Two-electron density-matrix bounds for triplet CuF₆³⁻, (8e, 6o)

The model geometry, chosen for the triplet, is Oh, with these bond lengths in Å: each Cu–F 1.88. H is the Coulomb Hamiltonian of 8 electrons in the 6 natural orbitals of a ³Ag CASSCF/def2-SVP solution, with 39 inner orbitals (9 ag, 3 b₁g, 3 b₂g, 3 b₃g, 7 b₁u, 7 b₂u, 7 b₃u) kept full. This finite model is defined by its integrals in double precision, and its lower bounds say nothing about the continuum.

Orbitals (D2h labels; main atomic weights; outer means beyond the valence shells):
1 (ag): σ(Cu–F); F2/F3/F5/F6 2p 66%, F1/F4 2s 18%
2 (ag): σ(Cu–F); F2/F3/F5/F6 2p 84%, Cu 3d 16%
3 (ag): σ(Cu–F1, Cu–F4); F1/F4 2p 68%, Cu 3d 18%
4 (ag): σ*(Cu–F); Cu 3d 82%, F2/F3/F5/F6 2p 15%
5 (ag): σ*(Cu–F1, Cu–F4); Cu 3d 80%, F1/F4 2p 11%
6 (ag): outer

The determinant Φ with occupations |222110⟩ and unpaired spins up lies at −2234.4645 hartree. E is H's lowest triplet eigenvalue, in millihartree (mEh) from there, and −E will be called the correlation energy. How closely does each positivity condition bound E, and what does it forbid?

Energy bounds are rounded outwards (lower ones down, upper ones up). The gaps and percentages that follow come from the printed numbers, and are rounded up where marked ≤ and down where marked ≥.

⟨H⟩ is linear in the one- and two-electron density matrices (the moments), so its minimum under conditions that every state obeys is a lower bound, here certified in interval arithmetic. The minimizing moments are called the optimum. With annihilators a, occupations n = a†a and their total N, ⟨B†B⟩ ≥ 0 for any linear combination B of monomials aa (D), a†a† (Q) or a†a (G). For aaa (T1) or a†aa (T2), the three-electron terms cancel in ⟨B†B + BB†⟩ ≥ 0. With S_z = S = 1, the sum rules are ⟨X(N↑ − 5)⟩ = ⟨X(N↓ − 3)⟩ = ⟨XS₊⟩ = 0 for X = 1 or a†a. They fix 10 ↑↑, 15 ↑↓ and 3 ↓↓ electron pairs, and 0, 3 and 3 hole pairs. The 948 distinct moments fill blocks of these sizes.
operators | Ag
D, Q, ΔS_z = 0 | 36
D, Q, ΔS_z = ±1 | 15
G, ΔS_z = 0 | 72
G, ΔS_z = ±1 | 36
T1, ΔS_z = ±1/2 | 90
T1, ΔS_z = ±3/2 | 20
T2, ΔS_z = ±1/2 | 306
T2, ΔS_z = ±3/2 | 90

H couples Φ by V = 87 mEh to a function with occupations |221111⟩ that lies Δ = 1686 above it, so those two alone reach about Δ/2 − √(V² + Δ²/4) = −4.5. Full CI (105 ³Ag functions) gives a state Ψ with the leading weights |222110⟩ 0.994, |221111⟩ 0.0024, |211220⟩ 0.0023, |212201⟩ 0.00047, |220112⟩ 0.00036, |121121⟩ 0.00021 and occupations 2.000, 1.997, 1.994, 1.003, 1.002, 0.004. Ψ proves E ≤ −10.6693 and is numerically exact, so a lower bound's gap to that is its own slack. Among cheaper upper bounds, CISD (69 functions) gives −10.621 and CISDT (102 functions) gives −10.6685, with excitations counted by orbital occupations.

In the ladder, Pauli caps each spin orbital at one electron. An eigenvalue is the least value of a condition's mean square over B with coefficients of norm 1, and the last column has those below −10⁻⁵ of the next two conditions, at each optimum.
conditions | E ≥ | gap | gap over −E | seconds | eigenvalues
D | −3389 | 3378.3307 | 31664% | 0.3 | Q −3.0, G −12
D+Pauli | −2799 | 2788.3307 | 26134% | 0.3 | Q −1.0, G −4.5
DQ | −20.09 | 9.4207 | 88% | 0.4 | G −0.024, T1 −0.019
DG | −10.921 | 0.2517 | 2.4% | 0.7 | Q −0.00036, T1 −0.00048
DQG | −10.7154 | 0.0461 | 0.43% | 0.7 | T1 −0.00029, T2 −0.00030
DQG+T1 | −10.6714 | 0.0021 | 0.020% | 1.1 | –
DQG+T2 | −10.6694 | 0.0001 | ≤ 0.00094% | 6.5 | –
DQG+T1+T2 | −10.6694 | 0.0001 | ≤ 0.00094% | 7.1 | –

D alone lets orbital 4 [σ*(Cu–F)] hold 3.20 electrons, and Pauli closes 17% of the D gap.

The D+Pauli optimum violates Q, for example on orbitals 1 [σ(Cu–F)] and 3 [σ(Cu–F1, Cu–F4)]. For B = a†₁↑a†₃↑, B†B = (1−n₁↑)(1−n₃↑) = 1 − n₁↑ − n₃↑ + n₁↑n₃↑ has the rounded mean 0.000 in Ψ, but −0.790 in that optimum. In all, Q closes 99.7% of the D+Pauli gap. Imposing this inequality alone gives E ≥ −2782, or 0.6% of the gain from Q. All of Q on these 2 orbitals gives E ≥ −2668, or 4.7% of that gain.

The DQ optimum violates G, for example on orbitals 2 [σ(Cu–F)], 3 [σ(Cu–F1, Cu–F4)], 4 [σ*(Cu–F)], 5 [σ*(Cu–F1, Cu–F4)] and 6 [outer]. Take B₁ = a†₄↓a₂↓, B₂ = a†₃↓a₅↓ and B₃ = a†₅↑a₆↑.
rounded mean of | Ψ | DQ
B₁†B₁ = n₂↓(1−n₄↓) = n₂↓ − n₂↓n₄↓ | 0.9970 | 0.9923
B₂†B₂ = (1−n₃↓)n₅↓ = n₅↓ − n₃↓n₅↓ | 0.0042 | 0.0079
B₃†B₃ = (1−n₅↑)n₆↑ = n₆↑ − n₅↑n₆↑ | 0.0021 | 0.0056
B₁†B₂ = a†₂↓a₄↓a†₃↓a₅↓ = a†₂↓a†₃↓a₅↓a₄↓ | 0.0480 | 0.0819
B₁†B₃ = a†₂↓a₄↓a†₅↑a₆↑ = a†₂↓a†₅↑a₆↑a₄↓ | −0.0216 | −0.0771
B₂†B₃ = a†₅↓a₃↓a†₅↑a₆↑ = −a†₅↑a†₅↓a₆↑a₃↓ | −0.0011 | 0.0004
For B = B₁ − 4B₂ + 5B₃, the last column gives ⟨B†B⟩ = 0.9923 + 16×0.0079 + 25×0.0056 − 8×0.0819 − 10×0.0771 − 40×0.0004 = −0.1835, against 0.5607 in Ψ. In all, G closes 99.5% of the DQ gap. Imposing this 3×3 block alone gives E ≥ −17.86, or 24% of the gain from G. All of G on these 5 orbitals gives E ≥ −12.504, or 81% of that gain.

The DG optimum violates Q, for example on orbitals 1 [σ(Cu–F)] and 6 [outer]. For B = a†₁↓a†₆↑, B†B = (1−n₁↓)(1−n₆↑) = 1 − n₁↓ − n₆↑ + n₁↓n₆↑ has the mean 0.0001 in Ψ, but −0.0002 in that optimum. In all, Q closes 82% of the DG gap. Imposing this inequality alone gives E ≥ −10.890, or 15% of the gain from Q. All of Q on these 2 orbitals gives E ≥ −10.873, or 23% of that gain.

The DQG optimum violates T1, for example on orbitals 2 [σ(Cu–F)], 3 [σ(Cu–F1, Cu–F4)], 4 [σ*(Cu–F)], 5 [σ*(Cu–F1, Cu–F4)] and 6 [outer]. Take B₁ = a₅↑a₃↓a₂↓, B₂ = a₆↑a₅↓a₄↓, B₃ = a₅↓a₅↑a₄↓ and B₄ = a₅↓a₅↑a₂↓, with {B₁†, B₂} = 0 (braces are anticommutators).
rounded mean of | Ψ | DQG
{B₁†, B₁} = n₂↓n₃↓n₅↑ + (1−n₂↓)(1−n₃↓)(1−n₅↑) = 1 − n₂↓ − n₃↓ − n₅↑ + n₂↓n₃↓ + n₂↓n₅↑ + n₃↓n₅↑ | 0.99438 | 0.99437
{B₂†, B₂} = n₄↓n₅↓n₆↑ + (1−n₄↓)(1−n₅↓)(1−n₆↑) | 0.99428 | 0.99425
{B₃†, B₃} = n₄↓n₅↑n₅↓ + (1−n₄↓)(1−n₅↑)(1−n₅↓) | 0.00241 | 0.00241
{B₄†, B₄} = n₂↓n₅↑n₅↓ + (1−n₂↓)(1−n₅↑)(1−n₅↓) | 0.00078 | 0.00078
{B₁†, B₃} = −[n₅↑ + (1−n₅↑)]a†₂↓a†₃↓a₅↓a₄↓ = −a†₂↓a†₃↓a₅↓a₄↓ | −0.04799 | −0.04760
{B₁†, B₄} = −[n₂↓n₅↑ − (1−n₂↓)(1−n₅↑)]a†₃↓a₅↓ = (1 − n₂↓ − n₅↑)a†₃↓a₅↓ | 0.00000 | 0.00025
{B₂†, B₃} = −[n₄↓n₅↓ − (1−n₄↓)(1−n₅↓)]a†₆↑a₅↑ = (1 − n₄↓ − n₅↓)a†₆↑a₅↑ | 0.00115 | 0.00086
{B₂†, B₄} = −[n₅↓ + (1−n₅↓)]a†₄↓a†₆↑a₅↑a₂↓ = −a†₄↓a†₆↑a₅↑a₂↓ | 0.02160 | 0.02256
{B₃†, B₄} = [n₅↑n₅↓ − (1−n₅↑)(1−n₅↓)]a†₄↓a₂↓ = −(1 − n₅↑ − n₅↓)a†₄↓a₂↓ | −0.00003 | −0.00029
For B = 2B₁ − B₂ + 39B₃ + 31B₄, the last column gives ⟨B†B + BB†⟩ = 4×0.99437 + 0.99425 + 1521×0.00241 + 961×0.00078 − 156×0.04760 + 124×0.00025 − 78×0.00086 − 62×0.02256 − 2418×0.00029 = −0.17470, against 0.39911 in Ψ. In all, T1 closes 95% of the DQG gap. Imposing this 4×4 block alone gives E ≥ −10.7105, or 11% of the gain from T1. All of T1 on these 5 orbitals gives E ≥ −10.6948, or 47% of that gain.

T2 closes 99.8% of the DQG gap. Its eigenvalue −0.00030 at that optimum belongs to B = 0.53 n₄↓a₂↓ − 0.38 a†₃↓a₅↓a₂↓ + 0.29 n₃↓a₄↓ − 0.28 n₅↓a₄↓ − 0.28 n₂↓a₄↓ + …

T2 closes 95% of the DQG+T1 gap.

The optima's moments, here and above, are uncertified. In this selection, n with no arrow counts both spins, and S is an orbital's spin.
rounded mean of | Ψ | DQG+T1+T2 | DQG+T1 | DQG | DQ
n₁ | 2.000 | 2.000 | 2.000 | 1.999 | 1.998
n₂ | 1.997 | 1.997 | 1.997 | 1.997 | 1.992
n₃ | 1.994 | 1.994 | 1.994 | 1.994 | 1.989
n₄ | 1.003 | 1.003 | 1.003 | 1.003 | 1.008
n₅ | 1.002 | 1.002 | 1.002 | 1.002 | 1.002
n₆ | 0.004 | 0.004 | 0.004 | 0.004 | 0.011
a†₆↑a†₆↓a₃↓a₃↑ | −0.019 | −0.019 | −0.019 | −0.019 | −0.027
a†₆↑a†₆↓a₁↓a₁↑ | −0.005 | −0.005 | −0.005 | −0.005 | −0.013
S₄·S₅ | 0.248 | 0.248 | 0.248 | 0.248 | 0.248

So −10.6694 ≤ E ≤ −10.6693. CISD provably holds at least 10.621/10.7154 ≥ 99.1% of the correlation energy by DQG, and 10.621/10.6694 ≥ 99.5% by DQG+T1+T2.